Critical couplings of the tail 1/r⁸ with interior 2 − r in four dimensions, from Birman–Schwinger traces

In the continuum in four dimensions, H = −∇² − g v(r) (ħ = 1, mass ½), with v(r) = 2 − r for r < 1 and v(r) = 1/r⁸ beyond. Bound states with ℓ = 0 appear at couplings g₁ < g₂ < …. Bound the first two from the sums Tₙ = Σⱼ gⱼ⁻ⁿ, then repeat for ℓ = 1 and for ℓ = 2.

Bounds are rounded outwards (lower ones down, upper ones up). Percentages come from the printed numbers.

At zero energy and r < 1 the radial function is f, with f″ + 3f′/r = −g v f and f(0) = 1, and for r > 1 the decaying radial function is h/r², with h″ − h′/r = −g v h and h(∞) = 1. They match when the Jost function D(g) = f h + (f′h − f h′)/2, at r = 1, vanishes. In f = Σ(−g)ⁿfₙ and h = Σ(−g)ⁿhₙ, each order multiplies by v and then turns r^p into r^(p+2)/((p + 2)(p + 4)) inside, and r^(−p) into r^(2−p)/((p − 2)p) outside. With D = Σ(−g)ⁿdₙ:

f₁ = r²/4 − r³/15 and h₁ = 1/(48r⁶), so at r = 1, f₁ = 11/60, f₁′ = 3/10, h₁′ = −1/8
d₁ = 1/3 + 1/12 = 5/12 ≈ 0.4166667
f₂ = r⁴/48 − 23r⁵/2100 + r⁶/720 and h₂ = 1/(8064r¹²), so at r = 1, f₂ = 71/6300, f₂′ = 31/840, h₂′ = −1/672
d₂ = 107/3600 + 53/2880 + 1/1152 = 1411/28800 ≈ 0.04899306
f₃ = r⁶/1152 − 359r⁷/529200 + 173r⁸/1008000 − r⁹/71280 and h₃ = 1/(2903040r¹⁸), so at r = 1, f₃ = 30323/87318000, f₃′ = 28381/16632000, h₃′ = −1/161280
d₃ = 15247/12700800 + 1601/1209600 + 43/241920 + 1/290304 = 27487/10160640 ≈ 0.002705243
d₄ ≈ 0.00008697137, d₅ ≈ 1.833238×10⁻⁶, d₆ ≈ 2.731996×10⁻⁸

Decimals are shown rounded, and later steps use unrounded values. D is the determinant Π(1 − g/gⱼ) of a positive kernel, so T₁ = d₁, T₂ = d₁T₁ − 2d₂, and so on by Newton's identities:

T₂ = 25/144 − 1411/14400 = 121/1600 = 0.075625
T₃ = 121/3840 − 1411/69120 + 27487/3386880 = 241/12544 ≈ 0.01921237
T₄ ≈ 0.00800515519 − 0.00370509983 + 0.00112718457 − 0.00034788547 ≈ 0.005079354
T₅ ≈ 0.001352637, T₆ ≈ 0.0003607425

Positivity means Tₙ^(−1/n) < g₁ < Tₙ₋₁/Tₙ. By Bonferroni's inequalities, the first zero of D cut off at order n is a lower bound for odd n and an upper one for even n. A validated node count gives 3.7480776 < g₁ < 3.7480777, and brackets give each printed bound's relative error, from the middle of that interval.

n | Tₙ^(−1/n) | Tₙ₋₁/Tₙ | zero at order n
1 | 2.40 (36%) | none | 2.40 (36%)
2 | 3.63 (3.2%) | 5.51 (47%) | none
3 | 3.733 (0.40%) | 3.94 (5.1%) | 3.651 (2.6%)
4 | 3.7458 (0.061%) | 3.783 (0.93%) | 3.7570 (0.24%)
5 | 3.74769 (0.010%) | 3.7552 (0.19%) | 3.74758 (0.013%)
6 | 3.748007 (0.0019%) | 3.7496 (0.041%) | 3.748099 (0.00057%)

Four traces also define a 2×2 Ritz problem, (T₁ − gT₂)(T₃ − gT₄) = (T₂ − gT₃)², or g² − 44.19861g + 152.2900 = 0. Its roots G₁ ≈ 3.76657 and G₂ ≈ 40.432 give g₁ ≤ 3.767, 1.8 times closer than T₃/T₄, and g₂ ≤ 40.5. Taking G₂⁻⁴ ≈ 3.74×10⁻⁷ out of T₄ raises that trace's bound from 3.745828 to g₁ ≥ 3.745897, which removes 3.1% of its error. Taking G₁⁻² ≈ 0.070487 out of T₂ gives g₂ ≥ 13.9, which is 19% below the node count's g₂ ≈ 17.082.

For ℓ = 1, the divisors are (p + 2)(p + 6) and (p − 2)(p + 2), and D = f h + (f′h − f h′)/4:
f₁ = r²/6 − r³/21 and h₁ = 1/(60r⁶), so at r = 1, f₁ = 5/42, f₁′ = 4/21, h₁′ = −1/10
d₁ = 1/6 + 1/24 = 5/24 ≈ 0.2083333
f₂ = r⁴/96 − 11r⁵/1890 + r⁶/1260 and h₂ = 1/(11520r¹²), so at r = 1, f₂ = 163/30240, f₂′ = 131/7560, h₂′ = −1/960
d₂ = 7/720 + 29/5040 + 1/2880 = 319/20160 ≈ 0.01582341
f₃ = r⁶/2880 − 667r⁷/2328480 + r⁸/12960 − r⁹/147420 and h₃ = 1/(4561920r¹⁸), so at r = 1, f₃ = 23819/181621440, f₃′ = 823/1297296, h₃′ = −1/253440
d₃ = 23/79380 + 359/1209600 + 11/241920 + 1/829440 = 128677/203212800 ≈ 0.0006332131
d₄ ≈ 0.00001575261
T₂ = 25/576 − 319/10080 = 79/6720 ≈ 0.01175595
T₃ = 79/32256 − 319/96768 + 128677/67737600 = 23759/22579200 ≈ 0.001052252
T₄ ≈ 0.0002192191 − 0.0001860193 + 0.0001319194 − 0.00006301043 ≈ 0.0001021088
Then g² − 95.56865g + 869.7227 = 0, so 9.948 ≤ g₁ ≤ 10.19 and, from T₂, 21.7 ≤ g₂ ≤ 85.4.

For ℓ = 2, the divisors are (p + 2)(p + 8) and (p − 2)(p + 4), and D = f h + (f′h − f h′)/6:
f₁ = r²/8 − r³/27 and h₁ = 1/(72r⁶), so at r = 1, f₁ = 19/216, f₁′ = 5/36, h₁′ = −1/12
d₁ = 1/9 + 1/36 = 5/36 ≈ 0.1388889
f₂ = r⁴/160 − 43r⁵/11880 + r⁶/1944 and h₂ = 1/(15552r¹²), so at r = 1, f₂ = 269/85536, f₂′ = 89/8910, h₂′ = −1/1296
d₂ = 187/38880 + 43/15552 + 1/5184 = 151/19440 ≈ 0.007767490
f₃ = r⁶/5760 − 641r⁷/4324320 + 71r⁸/1710720 − r⁹/262440 and h₃ = 1/(6718464r¹⁸), so at r = 1, f₃ = 66277/1050809760, f₃′ = 10067/33359040, h₃′ = −1/373248
d₃ = 7331/64665216 + 7/63360 + 31/1679616 + 1/1679616 = 9817/40415760 ≈ 0.0002429003
d₄ ≈ 4.912417×10⁻⁶
T₂ = 25/1296 − 151/9720 = 73/19440 ≈ 0.003755144
T₃ = 73/139968 − 151/139968 + 9817/13471920 = 4619/26943840 ≈ 0.0001714306
T₄ ≈ 0.0000238098125 − 0.0000291680426 + 0.0000337361520 − 0.0000196496685 ≈ 8.728253×10⁻⁶
Then g² − 167.8319g + 2866.140 = 0, so 18.39 ≤ g₁ ≤ 19.30 and, from T₃, 31.4 ≤ g₂ ≤ 149.

In these two cases node counts give g₁ ≈ 9.9850 and 18.566, and g₂ ≈ 29.070 and 43.537, so g₂/g₁ goes from 4.56 to 2.91 and 2.34. Bargmann's 1/T₁ now falls short of g₁ by 52% and 61%, and T₂^(−1/2) by 7.6% and 12%. These intervals don't order the second ℓ = 0 level and the first ℓ = 2 level, which the node count puts at g ≈ 17.082 and 18.566.